The 3dδ level of Li²⁺ beside an antiproton at R = 15 bohr

An electron in ℝ³ has H = −½Δ − 3/r_A + 1/r_B in atomic units, with A and B fixed 15 apart. In ξ = (r_A+r_B)/15 and η = (r_B−r_A)/15, 3dδ has axial angular momentum m = 2, no node in ξ and no node in η. We enclose the 3dδ eigenvalue E.

Bounds are rounded outwards (lower ones down, upper ones up). Gaps and percentages come from the printed numbers, unless stated otherwise.

At R = 0 the level is the 3d state of charge 2, at −2/9. At large R, 3dδ becomes A's n = 3 parabolic state with n₁ = 0, n₂ = 0, at −1/2. The multipole series −1/2 + 1/R − 4/R³ estimates −0.43452, without proof.

With E = −(2/225)p², 2r_Ar_B(H−E) splits into
X = −∂(ξ²−1)∂ + 4/(ξ²−1) + p²(ξ²−1) − 30ξ on ξ > 1 and Y = −∂(1−η²)∂ + 4/(1−η²) + p²(1−η²) − 60η on |η| < 1.
Let α be X's lowest eigenvalue, and β Y's lowest. Both grow with p, and they cancel at the p of 3dδ. So any p and λ with α ≥ λ ≥ −β prove E ≥ −(2/225)p², and the reverse inequalities prove the reverse.

For a lower bound take p = 7.07 and λ = 9, and put ν = 30/2p = 1500/707 and x = 14.14(ξ−1). Expand in Laguerre functions, f = x e^(−x/2) Σ cₖLₖ⁽²⁾(x), whose squared norms go as the binomials C(k+2,2). X is the diagonal 28.28(k+3/2) − ν(ν−1) − 30, plus D†D with D = x d/dx + x/2 − 793/707, minus 28.28/(x+28.28). D†D is a sum of squares that link neighbouring k. The last term is −1 plus more squares, since f²x/(x+28.28) is the minimum of (f−d)² + xd²/28.28 over a second series d with coefficients dₖ. Dropping the squares that reach k ≥ 2 can only lower X − 9. It leaves a diagonal tail ≥ 56.6 and this form, exact in the proof and rounded here:
0.04028c₀² + 84.96c₁² + (0.1216c₀ + 3c₁)² + (c₀ − d₀)² + 3(c₁ − d₁)² + 0.1061(d₀ − d₁)².
Gaussian elimination, here and below on the exact form, gives the pivots 1.11 (d₀), 0.151 (c₀), 3.03 (d₁), 93.6 (c₁). Each negative one counts an eigenvalue under λ, and with no negative pivot, α ≥ 9.

On series Σ (2l+1)uₗPₗ⁽²⁾(η) of associated Legendre functions, Y + 9 has the form Σ C(l+2,4)[(2l+1)(l²+l−51)uₗ² + 60(l+3)(uₗ−uₗ₊₁)² + 49.9849(l+3)(l+4)(uₗ−uₗ₊₂)²/(2l+3)]. Dropping the squares that reach l ≥ 10 leaves a tail ≥ 59 and this symmetric 8×8 band matrix:
l | diagonal | to l+1 | to l+2 | pivot
2 | 289.2 | −300 | −214.2 | 289
3 | 1901 | −1800 | −1166 | 1590
4 | 7946 | −6300 | −3817 | 5216
5 | 25871 | −16800 | −9689 | 13401
6 | 71221 | −37800 | −20994 | 30664
7 | 173292 | −75600 | −40752 | 70962
8 | 310164 | −138600 | – | 117077
9 | 423882 | – | – | 47551
With no negative pivot, β ≥ −9 and E ≥ −(2/225)(7.07)² ≥ −0.445.

For an upper bound keep every square, but set the coefficients with k ≥ 2 or l ≥ 10 to zero, which can only raise α and β. At p = 6.95, λ = 8.5 and ν = 300/139, X − 8.5 gives
−0.2999c₀² + 82.50c₁² + (0.1583c₀ + 3c₁)² + 3(−0.8417c₁)² + (c₀ − d₀)² + 3(c₁ − d₁)² + 0.1079(d₀ − d₁)² + 0.4317d₁²,
which is about −0.17 at (d₀, c₀, d₁, c₁) = (1, 1, 0, 0), so α < 8.5. Y + 8.5 gives Σ C(l+2,4)[(2l+1)(l²+l−51.5)uₗ² + 60(l+3)(uₗ−uₗ₊₁)² + 48.3025(l+3)(l+4)(uₗ−uₗ₊₂)²/(2l+3)], which is about −691888 at (u₂, u₃, u₄, u₅, u₆, u₇, u₈, u₉) = (200, 137, 81, 43, 20, 8, 3, 1). So β < −8.5 and E < −0.429.

Keeping N Laguerre and L Legendre terms, and tuning p, gives these bounds on E. The spreads are the distances between the two bounds on α, and on β, at the true p.
N | L | α spread | β spread | lower | upper | gap/(−E) | time
0 | 0 | – | – | −1.79 | none | – | 7 ms
2 | 2 | 0.0003 | 72 | −1.55 | −0.22 | 306% | 8 ms
2 | 4 | 0.0003 | 33 | −1.06 | −0.36 | 161% | 9 ms
2 | 6 | 0.0003 | 10 | −0.589 | −0.423 | 38% | 10 ms
2 | 8 | 0.0003 | 0.6 | −0.4413 | −0.4340 | 1.7% | 8 ms
2 | 10 | 0.0003 | 0.02 | −0.43481 | −0.43463 | 0.041% | 8 ms
2 | 12 | 0.0003 | 0.0002 | −0.4346551 | −0.4346493 | 0.0013% | 9 ms
3 | 14 | 2×10⁻⁶ | 1×10⁻⁶ | −0.434649787 | −0.434649745 | 9.7×10⁻⁶% | 10 ms
The first row, with no squares, solves 6p + 15/p − 225/p² = 85. With long cuts but one whole group of squares omitted, the bound is −0.847 without p²(1−η²) (95% too low), −0.569 without 60(1−η) (31% too low), −0.4357 without the differences of the dₖ (0.24% too low) and −0.43487 without D†D (0.051% too low). The estimate −0.43452 was 0.030% too high.

Uncertified, the eigenfunctions of X and Y for 3dδ have ⟨ξ⟩ = 1.216, ⟨ξ²⟩ = 1.494, ⟨η⟩ = 0.817 and ⟨η²⟩ = 0.679. So ⟨1/r_A⟩ = (2/15)(1.216 + 0.817)/(1.494 − 0.679) = 0.333, ⟨1/r_B⟩ = (2/15)(1.216 − 0.817)/(1.494 − 0.679) = 0.0653. Their unrounded values give ⟨−½Δ⟩ = 0.497 and, by the virial theorem, dE/dR = −0.0042.

Going through the components of 3d, cuts that reach a gap of 0.01% before rounding give:
level | ξ, η nodes | p | N | L | E
3dσ | 0, 2 | 6.9 | 2 | 15 | [−0.41776, −0.41774]
3dπ | 0, 1 | 6.9 | 2 | 13 | [−0.42755, −0.42752]
3dδ | 0, 0 | 7.0 | 2 | 11 | [−0.43468, −0.43464]
This proves 3dδ < 3dπ < 3dσ.